Hydrogen in an octant of a ball with a Neumann wall: Temple and Lehmann bounds

In atomic units, H = −½∇² − 1/r acts in the 3D continuum region r < 12, 0 < θ < π/2, 0 < φ < π/2, with ∂ψ/∂r = 0 at r = 12 and ψ = 0 on the flat part of the boundary. Enclose E, the second level with the angular factor sin²θ cos θ sin 2φ. Levels are counted within that sector.

Bounds, including intermediate ones, are rounded outwards (lower ones down, upper ones up). Gaps and percentages come from the printed numbers.

If E < ρ ≤ E₃, the third level, then (H − E)(H − ρ) ≥ 0. That gives Temple's E ≥ ⟨H⟩ − variance/(ρ − ⟨H⟩) whenever ⟨H⟩ < ρ. A polynomial with two nodes whose local energy Hψ/ψ is proved to exceed 0.328 shows that E₃ does too. Rounding down, take ρ = 0.32.

The angular factor is an eigenfunction of the angular Laplacian with eigenvalue −12. Put r = 12x and write the radial function as r³ f(x). On 0 < x < 1,
  Hf = [−x f″ − 8f′ − 24f]/(288x).
The measure is x⁸ dx, and f needs f′(1) = −3f(1). The first three basis functions are
  f₁ = 4 − 3x,  Hf₁ = −(1/4)/x + 1/4
  f₂ = 5x − 4x²,  Hf₂ = −(5/36)/x − 1/6 + (1/3)x
  f₃ = 6x² − 5x³,  Hf₃ = −3/8 + (1/48)x + (5/12)x²
i, j | ⟨fᵢ, fⱼ⟩ | ⟨fᵢ, Hfⱼ⟩ | ⟨Hfᵢ, Hfⱼ⟩
1, 1 | 97/495 | −1/180 | 1/4032
1, 2 | 2/11 | −19/3960 | 11/40320
2, 2 | 73/429 | −7/1782 | 991/2993760
1, 3 | 145/858 | −1/240 | 113/380160
2, 3 | 29/182 | −1/312 | 1339/3421440
3, 3 | 41/273 | −115/48048 | 2443/4942080

The 2×2 secular equation 527040ε² − 54320ε − 2197 = 0 has roots −0.031075 and 0.13415 (rounded up), so E ≤ 0.13415. Lehmann's vector, which maximizes the Temple bound, is near
  f = 11f₁ − 12f₂ = 44 − 93x + 48x²,
  Hf = −(13/12)/x + 19/4 − 4x,
with ⟨H⟩ = 741/5524 ≈ 0.1341 and variance 0.008348. Subtracting 0.008348/0.1859 ≈ 0.0449 gives E ≥ 0.0892.
The 3×3 secular equation ε³ − 0.481481ε² + 0.0284260ε + 0.00138862 ≈ 0 has roots −0.031243, 0.11050 and 0.40223 (rounded up), so E ≤ 0.11050. Lehmann's vector is near
  f = 29f₁ − 51f₂ + 21f₃ = 116 − 342x + 330x² − 105x³,
  Hf = −(1/6)/x + 63/8 − (265/16)x + (35/4)x²,
with ⟨H⟩ = 3903/35056 ≈ 0.111336 and variance 3.258e-4. Subtracting 3.258e-4/0.2087 ≈ 0.001561 gives E ≥ 0.10977.

More polynomials close the gap, which is given relative to Δ = E₃ − E ≈ 0.218:
functions | Ritz upper | Temple with Ritz's vector | Lehmann lower | gap/Δ | seconds
2 | 0.135 | 0.089 | 0.089 | 0.21 | 0.004
3 | 0.11050 | 0.10854 | 0.10986 | 0.0029 | 0.003
4 | 0.110021 | 0.109980 | 0.109988 | 1.5e-4 | 0.005
5 | 0.1100121 | 0.1100025 | 0.1100073 | 2.2e-5 | 0.005
7 | 0.1100110776 | 0.1100110714 | 0.1100110732 | 2.0e-8 | 0.008

At ρ = 0.32, raising the lower bound from 0.10986 to 0.1100110732 closes 24% of the 3-function gap.

Local-energy bounds on the same level with ∂ψ/∂r = −σψ at r = 12:
σ | lower | upper
0 | 0.11001 | 0.11002
0.08 | 0.11814 | 0.11815
0.8 | 0.16884 | 0.16885
∞ (ψ = 0) | 0.21774 | 0.21775